Ground-state bootstrap of coupled anharmonic modes

On the whole of ℝ², with ħ = 1, H = ½(p_x² + p_y²) + V and
  V = −x² + 0.25x⁴ + 2y² + 0.25y⁴ − 0.1x²y² + 0.5xy.
Bound the ground energy E₀ on both sides.

Bounds, including derived ones, are rounded outwards (lower ones down, upper ones up). Widths and growth factors come from the printed numbers, and keep two significant digits.

The ground state is invariant under (x, y) → (−x, −y). The partial derivatives of V are
  V_x = x³ − 0.2xy² − 2x + 0.5y
  V_y = −0.2x²y + y³ + 0.5x + 4y
Stationarity, ⟨[H, O]⟩ = 0, gives
  O = xp_x: ⟨p_x²⟩ = ⟨x⁴⟩ − 0.2⟨x²y²⟩ − 2⟨x²⟩ + 0.5⟨xy⟩
  O = yp_y: ⟨p_y²⟩ = −0.2⟨x²y²⟩ + ⟨y⁴⟩ + 0.5⟨xy⟩ + 4⟨y²⟩
  O = xp_y − yp_x: −1.2⟨x³y⟩ + 1.2⟨xy³⟩ + 0.5⟨x²⟩ + 6⟨xy⟩ − 0.5⟨y²⟩ = 0
So E₀ = ⟨ε⟩, with ε = 0.75x⁴ − 0.3x²y² + 0.75y⁴ − 2x² + xy + 4y².

Every state has ⟨O†O⟩ ≥ 0, and the ground state also has ⟨O†[H, O]⟩ ≥ 0, as O cannot lower its energy. For O = ∂_x + W, with a polynomial W, these are ⟨P⟩ ≥ 0 and ⟨N⟩ ≥ 0, where
  P = xV_x + W² − W_x, N = ½V_xx − 2WV_x + 0.5|∇W|², and likewise in the other variables.

From below:
  O = ∂_x + 0.3x + 0.2y: P₁ = x⁴ − 0.2x²y² − 1.91x² + 0.62xy + 0.04y² − 0.3
  O = ∂_y + 0.2x + 2y: P₂ = −0.2x²y² + y⁴ + 0.04x² + 1.3xy + 8y² − 2
  ε − 0.5P₁ − 0.5P₂ = 0.25x⁴ − 0.1x²y² + 0.25y⁴ − 1.065x² + 0.04xy − 0.02y² + 1.15
This equals −0.12 + Σ vᵀGv, where the positive pivots of G's Gaussian elimination show that it is a sum of squares:
  v = (y², x², 1), G = [0.25, −0.05, −0.032; −0.05, 0.25, −0.538; −0.032, −0.538, 1.27], pivots ≈ 0.25, 0.24, 0.031
  v = (y, x), G = [0.044, 0.02; 0.02, 0.011], pivots ≈ 0.044, 0.0019
Hence E₀ ≥ −0.12.

From above:
  O = ∂_x + 1.1x + 0.02y: N₃ = −2.2x⁴ − 0.04x³y + 0.44x²y² + 0.008xy³ + 5.9x² − 1.02xy − 0.12y² − 0.3948
  O = ∂_y + 0.02x + 2.2y: N₄ = 0.008x³y + 0.88x²y² − 0.04xy³ − 4.4y⁴ − 0.12x² − 2.36xy − 16.1y² + 4.4202
  −ε − 0.345N₃ − 0.247N₄ = 0.009x⁴ + 0.011824x³y − 0.06916x²y² + 0.00712xy³ + 0.3368y⁴ − 0.00586x² − 0.06518xy + 0.0181y² − 0.9555834
This equals −0.98 + Σ vᵀGv:
  v = (y², xy, x², 1), G = [0.3368, 0.00356, −0.044, −0.01095; 0.00356, 0.01884, 0.005912, −0.01759; −0.044, 0.005912, 0.009, −0.00598; −0.01095, −0.01759, −0.00598, 0.0244166], pivots ≈ 0.34, 0.019, 0.0011, 0.0058
  v = (y, x), G = [0.04, −0.015; −0.015, 0.0061], pivots ≈ 0.040, 4.8×10⁻⁴
Hence E₀ ≤ 0.98.

Give weight 1 to x and y and weight 2 to each momentum. Both conditions, for all O up to a total weight, and stationarity, for products of two such O, form a semidefinite program in the moments. Its least and greatest ⟨H⟩ bound E₀, and its duals are checked exactly. The width between the bounds is relative to the zero-point energy, E₀ − min V ≈ 1.75.

constraints | free moments | lower | upper | width | seconds
⟨V⟩ with position moments only | 8 | −1.0706 | none | — | 0.01
weight 2, without ⟨O†[H, O]⟩ ≥ 0 | 7 | −0.04 | none | — | 0.01
weight 2 (8 operators) | 7 | −0.04 | 0.93 | 0.55 | 0.03
weight 3 (16 operators) | 15 | 0.626 | 0.88 | 0.15 | 0.04
weight 4 (30 operators) | 24 | 0.68142 | 0.774 | 0.053 | 0.1
weight 5 (50 operators) | 39 | 0.682399 | 0.68297 | 3.3×10⁻⁴ | 0.4
weight 6 (80 operators) | 55 | 0.68242285 | 0.68242365 | 4.6×10⁻⁷ | 3
weight 7 (120 operators) | 79 | 0.68242322 | 0.68242323 | 5.7×10⁻⁹ | 11

Trial states give E₀ ≤ 0.715 (Hartree product) and E₀ ≤ 0.68242324 (44 oscillator states a variable). The bootstrap's upper bound passes the first at weight 5.

With constraints left out at weight 5, each bound's distance from the opposite end of the best interval, [0.68242322, 0.68242323], grows by the factor in brackets:

restriction | lower | upper
momenta appear in no product | 0.594 (×3600) | 0.89 (×380)
no O above weight 2 mixes variables | 0.68143 (×41) | 0.723 (×74)
⟨O†O⟩ only without momenta | 0.68175 (×28) | 0.715 (×60)
⟨O†O⟩ only to weight 4 | 0.68230 (×5.1) | 0.700 (×32)
no O of weight 5 acts on y | 0.68226 (×6.7) | 0.707 (×45)

The same constraints bound other means. The further columns are uncertified.

mean of | certified at weight 5 | a loose optimum at weight 2, without ⟨O†[H, O]⟩ ≥ 0 | Hartree product state
x² | [1.3034, 1.3046] | 2.174 | 1.25
y² | [0.25078, 0.25081] | 0.29 | 0.24
xy | [−0.13034, −0.13018] | −0.25 | 0 within 10⁻⁴
x⁴ | [3.1755, 3.1794] | 4.727 | 2.97
p_x² | [0.4348, 0.4363] | 0.13 | 0.41

The loose optimum has ⟨x⁴⟩/⟨x²⟩² = 1.00, as if |x| took a single value, while the true ratio is in [1.865, 1.872]. O = x − 0.1y − 0.08x³ + 0.02x²y has zero mean, ⟨O[H, O]⟩ ≤ 0.2797 and ⟨O²⟩ ≥ 0.8738, so E₁ − E₀ ≤ 0.321 (diagonalization gives 0.305). The variance of y is at least 0.25, so the dipole sum rule makes its polarizability at least 4 × 0.25² ≥ 0.250.